Quantum Max Cut on a graph with 13 vertices and 23 edges

On 13 qubits, hᵢⱼ = (1 − SWAPᵢⱼ)/2 projects on a singlet. Bound the top eigenvalue λ of Σ hᵢⱼ over the 23 edges 1–2, 1–3, 1–12, 2–3, 2–10, 3–4, 3–7, 4–5, 4–7, 4–11, 5–6, 5–9, 6–7, 6–13, 7–8, 8–9, 8–10, 8–12, 9–10, 10–11, 11–12, 11–13, 12–13.

Bounds are rounded outwards (lower ones down, upper ones up). Percentages come from the printed bounds, and the share of λ that the matching achieves is rounded down.

Any state's score bounds λ from below. A maximum cut, {1,2,5,7,8,11,13} | {3,4,6,9,10,12}, misses 1–2, 3–4, 7–8, 9–10, 11–13, and scores 18/2 as a product state. Singlets on the matching 1–12, 2–10, 4–11, 5–9, 6–13, 7–8 leave 1/4 on the other edges, and score 6 + 17/4 = 10.25.

From above, a star of d edges has Σh ≤ (d+1)/2, so the positive parts of 2⟨h⟩ − 1 form a fractional matching. Its dual, yᵢ + yⱼ ≥ 1 with y = 1/2 on every vertex, gives λ ≤ (23 + 6.5)/2 = 14.75.

Squares of Hermitian operators are nonnegative, and expand by h² = h and {hᵢⱼ, hᵢₖ} = (hᵢⱼ + hᵢₖ − hⱼₖ)/2. Images are under (1 2)(4 7)(5 6)(8 11)(9 13)(10 12).
  (5 − 2(h₃,₄ + h₄,₅) − h₄,₇ − 3h₄,₁₁)² = 25 − 10(h₃,₄ + h₄,₅) − 5.5h₄,₇ − 13.5h₄,₁₁ − 2h₃,₅ − (h₃,₇ + h₅,₇) − 3(h₃,₁₁ + h₅,₁₁) − 1.5h₇,₁₁, weight 9, 2 images
  (6 − 3h₄,₅ − 2h₅,₆ − 4h₅,₉)² = 36 − 18h₄,₅ − 13h₅,₆ − 22h₅,₉ − 3h₄,₆ − 6h₄,₉ − 4h₆,₉, weight 11, 2 images
  (6 − 4h₅,₉ − 3h₈,₉ − 2h₉,₁₀)² = 36 − 22h₅,₉ − 18h₈,₉ − 13h₉,₁₀ − 6h₅,₈ − 4h₅,₁₀ − 3h₈,₁₀, weight 2, 2 images
  (6 − 3(h₄,₁₁ + h₁₁,₁₃) − 2(h₁₀,₁₁ + h₁₁,₁₂))² = 36 − 16.5(h₄,₁₁ + h₁₁,₁₃) − 12(h₁₀,₁₁ + h₁₁,₁₂) − 3(h₄,₁₀ + h₄,₁₂ + h₁₀,₁₃ + h₁₂,₁₃) − 4.5h₄,₁₃ − 2h₁₀,₁₂, weight 10, 2 images
  (6 − 4h₁,₁₂ − 2(h₈,₁₂ + h₁₂,₁₃) − h₁₁,₁₂)² = 36 − 22h₁,₁₂ − 13(h₈,₁₂ + h₁₂,₁₃) − 7h₁₁,₁₂ − 4(h₁,₈ + h₁,₁₃) − 2(h₁,₁₁ + h₈,₁₃) − (h₈,₁₁ + h₁₁,₁₃), weight 13, 2 images
  (3 − 2(h₁,₂ + h₁,₃ + h₂,₃))² = 9 − 6(h₁,₂ + h₁,₃ + h₂,₃), weight 48
  (3 − 2(h₃,₄ + h₃,₇ + h₄,₇))² = 9 − 6(h₃,₄ + h₃,₇ + h₄,₇), weight 31
  (3 − 2(h₈,₉ + h₈,₁₀ + h₉,₁₀))² = 9 − 6(h₈,₉ + h₈,₁₀ + h₉,₁₀), weight 12, 2 images
The weighted sum is ≥ 0, with constant 2×9×25 + 2×11×36 + 2×2×36 + 2×10×36 + 2×13×36 + 48×9 + 31×9 + 2×12×9 = 3969. Dropping non-edges, each coefficient of −h should reach 288:
  1–2: 48×6 = 288
  1–3, 2–3: 48×6 = 288
  1–12, 2–10: 13×22 = 286, short by 2 each
  3–4, 3–7: 9×10 + 9×1 + 31×6 = 285, short by 3 each
  4–5, 6–7: 9×10 + 11×18 = 288
  4–7: 2×9×5.5 + 31×6 = 285, short by 3
  4–11, 7–8: 9×13.5 + 10×16.5 = 286.5, short by 1.5 each
  5–6: 2×11×13 = 286, short by 2
  5–9, 6–13: 11×22 + 2×22 = 286, short by 2 each
  8–9, 11–13: 2×18 + 10×16.5 + 13×1 + 12×6 = 286, short by 2 each
  8–10, 11–12: 2×3 + 10×12 + 13×7 + 12×6 = 289
  8–12, 10–11: 10×12 + 13×13 = 289
  9–10, 12–13: 2×13 + 10×3 + 13×13 + 12×6 = 297
Since h ≤ 1, λ ≤ (3969 + 26)/288 < 13.8716.

Diagonalization certifies 11.9067 ≤ λ ≤ 11.9068. Measured from the lower end, the stars are 24% off and these squares 17%. At level k of a hierarchy, a semidefinite program finds the best sum of squares of degree-k polynomials in Paulis or swaps:
  Pauli level 1 (42 moments): λ ≤ 16.4602, 38% off
  swap level 1 (1137 moments, 0.7 s): λ ≤ 12.7933, 7.4% off
  Pauli level 2 (1137 moments, 1 s): λ ≤ 12.4143, 4.3% off

Uncertified ⟨h⟩ at swap level 1 (in brackets, the top eigenstate), for one edge of each symmetry class: 0.54 (0.27) on 1–2, 0.47 (0.58) on 1–3, 0.70 (0.64) on 1–12, 0.55 (0.38) on 3–4, 0.59 (0.49) on 4–5, 0.37 (0.63) on 4–7, 0.61 (0.47) on 4–11, 0.57 (0.68) on 5–6, 0.71 (0.65) on 5–9, 0.57 (0.47) on 8–9, 0.40 (0.39) on 8–10, 0.58 (0.64) on 8–12, 0.47 (0.46) on 9–10. The relaxation puts 24.346 on the 78 pairs within {1…13}, where a total spin ≥ 1/2 allows (13 − 1)(13 + 3)/8 = 24. That constraint alone gives 12.6708, closing 14% of the gap.

By the printed squares alone, the matching achieves 10.25/13.8716 ≥ 73.8% of λ.